Bounds on ground-state correlations in the Hubbard model on the square lattice with diagonal bonds at n = 1

Spin-½ electrons move on an infinite two-dimensional lattice. The bond vectors, in the lattice basis, are of two types:
  α (sides): (1,0), (0,1), with t = 1
  β (diagonals): (1,1), (1,−1), with t = 0.25
Each site has eight bonds.

  H = −Σ_bonds t T_ij + Σ_sites U d_i,

with T_ij = Σ_σ (c†_iσ c_jσ + h.c.), n_i = n_i↑ + n_i↓ and d_i = n_i↑ n_i↓. Here U = 5. There is n = 1 electron per site, and e is the ground-state energy per site. What can be proved about ⟨d(00)⟩ and ⟨S(01)·S(10)⟩, with S_i the spin at i, and about other local means, in any ground state averaged over the translations and point symmetries of H? Sites are named by position, so 10 is the site at (1,0).

Bounds and proved ranges are rounded outwards (lower ends down, upper ends up), and a tiny safety margin can shift even round values. Percentages and ratios come from the printed numbers.

Averaging also over spin rotations changes none of the means bounded here. The state's expectation values (moments) have the given density, and obey four more kinds of constraint. Minimizing and maximizing a mean over all symmetric moments that do so is a semidefinite program, whose dual certifies the range.

Positivity: ⟨O†O⟩ ≥ 0 for every O on one bond, and for all linear combinations of the following. Operators are taken from windows: those of radius 0 to 2, counted in bonds, around the sites 00 01 10 hold 3, 15 and 35 sites. The largest supplies c_i; b_i. That of radius 0 supplies S_i; {n_i, n_i²}; c_i c_i; c†_i c_j; c_i c_j; ñ_i c_j; S_i c_j; c†_i c_j c_j; S_i S_j; c†_i c_j c_k; S_i b_j; ñ_i ñ_j c_k. Here a pair i, j is a bond; a triple i, j, k is any three connected sites; ñ_i = n_i − 1; b_iσ = (2n_i,−σ − 1)c_iσ. Adjoints and all spin components are included. Positivity is also imposed for all O on the sites 00 01 10 11. These involve 803 moments and give e ≥ −0.901.

Energy: a ground state lies below every trial state. Uncorrelated sites, filled at random so as to minimize just the on-site terms, have energy 0. A Hartree–Fock state in a doubled cell (local spins up to 0.39, hardly any net spin) gives e ≤ −0.681. Separate strips holding 3/4 of the bonds, in matrix-product states of bond dimension 120, give e ≤ −0.652. So the moments' energy is held below −0.681.

Stationarity: ⟨[H, O]⟩ = 0 for every number-conserving O. A search among O of low degree gave ten independent equations with no new moments, raising the bound to −0.899. Examples follow. We write P_ij = c†_i↑ c†_i↓ c_j↓ c_j↑ + h.c., X_ij = Σ_σ (c†_iσ c_jσ + h.c.) n_i,−σ, Y_ij = Σ_σ (c†_iσ c_jσ + h.c.)(n_i,−σ − n_j,−σ)², S_ij = ½ c†_i σ c_j + h.c. (σ being the Pauli matrices) and R_kij = c†_k↑ c†_k↓ (c_i↓ c_j↑ + c_j↓ c_i↑) + h.c.
O = Σ_σ n_i,−σ c†_iσ c_jσ − h.c., with i = 20, j = 10, gives after merging equivalent terms
  4⟨d(10)⟩ − ⟨n(10) n(11)⟩ + 4⟨S(10)·S(11)⟩ + 2⟨P(10,11)⟩ + 0.5⟨X(10,11)⟩ + 2.5⟨Y(10,11)⟩ + 2⟨X(10,21)⟩ + ⟨X(00,20)⟩ + 0.5⟨X(01,20)⟩ − ⟨n(10) T(11,20)⟩ − 0.25⟨n(11) T(10,20)⟩ + 4⟨S(10)·S(11,20)⟩ + ⟨S(11)·S(10,20)⟩ + 2⟨R(10,11,20)⟩ + 0.5⟨R(11,10,20)⟩ − 0.5⟨n(20) T(10,30)⟩ + 2⟨S(20)·S(10,30)⟩ + ⟨R(20,10,30)⟩ − 0.25⟨n(20) T(10,31)⟩ + ⟨S(20)·S(10,31)⟩ + 0.5⟨R(20,10,31)⟩ = 0.
Without stationarity, the moments found at the lowest and highest ⟨d(00)⟩ make it −1.24 and 0.94.
O = Σ_σ n_i,−σ c†_iσ c_jσ − h.c., with i = 22, j = 11, gives after merging equivalent terms
  ⟨d(11)⟩ + 2⟨X(11,12)⟩ − 0.25⟨n(11) n(22)⟩ + ⟨S(11)·S(22)⟩ + 0.5⟨P(11,22)⟩ + 2.5⟨Y(11,22)⟩ + 0.5⟨X(11,13)⟩ + 2⟨X(01,22)⟩ + 0.25⟨X(00,22)⟩ − ⟨n(11) T(12,22)⟩ + 4⟨S(11)·S(12,22)⟩ + 2⟨R(11,12,22)⟩ − 0.25⟨n(22) T(11,13)⟩ + ⟨S(22)·S(11,13)⟩ + 0.5⟨R(22,11,13)⟩ − ⟨n(22) T(11,23)⟩ + 4⟨S(22)·S(11,23)⟩ + 2⟨R(22,11,23)⟩ − 0.125⟨n(22) T(11,33)⟩ + 0.5⟨S(22)·S(11,33)⟩ + 0.25⟨R(22,11,33)⟩ = 0.
Without stationarity, the moments found at the lowest and highest ⟨d(00)⟩ make it −0.01 and 0.15.

Stability: the state is a ground state of H − μN for some chemical potential μ, so ⟨O†[H − μN, O]⟩ ≥ 0. This is imposed for linear combinations of one-site operators from the window of radius 0. Since μ is unknown, they have to conserve N. For Hermitian O it is the sum rule ⟨[O, [H, O]]⟩ ≥ 0:
  O = d(00) gives 4⟨X(00,01)⟩ + ⟨X(00,11)⟩ ≥ 0;
  O = n(00) gives 4⟨T(00,01)⟩ + ⟨T(00,11)⟩ ≥ 0.

The table has the proved ranges as constraints are added, and then as some are weakened again.
constraints | ⟨d(00)⟩ | ⟨S(01)·S(10)⟩ | seconds
single bonds and energy | 0.002 to 0.453 | −0.747 to 0.249 | 0.1
positivity and energy | 0.029 to 0.200 | −0.468 to 0.219 | 8
+ stationarity | 0.044 to 0.191 | −0.466 to 0.209 | 7
+ stability | 0.044 to 0.191 | −0.466 to 0.209 | 7
no energy ceiling | 0.000 to 0.501 | −0.679 to 0.250 | 6
no energy ceiling and no stability | 0.000 to 0.501 | −0.679 to 0.250 | 5
For ⟨d(00)⟩, stationarity narrows the range by 14%. With no ceiling it is 3.4 times as wide. For ⟨S(01)·S(10)⟩, stationarity narrows the range by 1.7%. With no ceiling it is 1.4 times as wide.

With all constraints, the proved ranges are these, beside uncertified values.
mean | bonds apart | proved range | best trial state
⟨d(00)⟩ | 0 | 0.044 to 0.191 | 0.101
⟨T(01,10)⟩ | 1 | −0.184 to 0.403 | 0.000
⟨T(00,01)⟩ | 1 | 0.413 to 0.798 | 0.593
⟨S(01)·S(10)⟩ | 1 | −0.466 to 0.209 | 0.150
⟨S(00)·S(01)⟩ | 1 | −0.383 to 0.051 | −0.182
⟨n(01) n(10)⟩ | 1 | 0.831 to 1.150 | 0.996
⟨n(00) n(01)⟩ | 1 | 0.829 to 1.078 | 0.956
⟨P(00,01)⟩ | 1 | −0.047 to 0.139 | 0.044
⟨P(01,10)⟩ | 1 | −0.146 to 0.132 | −0.004

The sign of the spin correlation is left open for ⟨S(01)·S(10)⟩ and ⟨S(00)·S(01)⟩. The energy itself is known to 32% of the 0.681 gained over the uncorrelated sites: −0.899 ≤ e ≤ −0.681.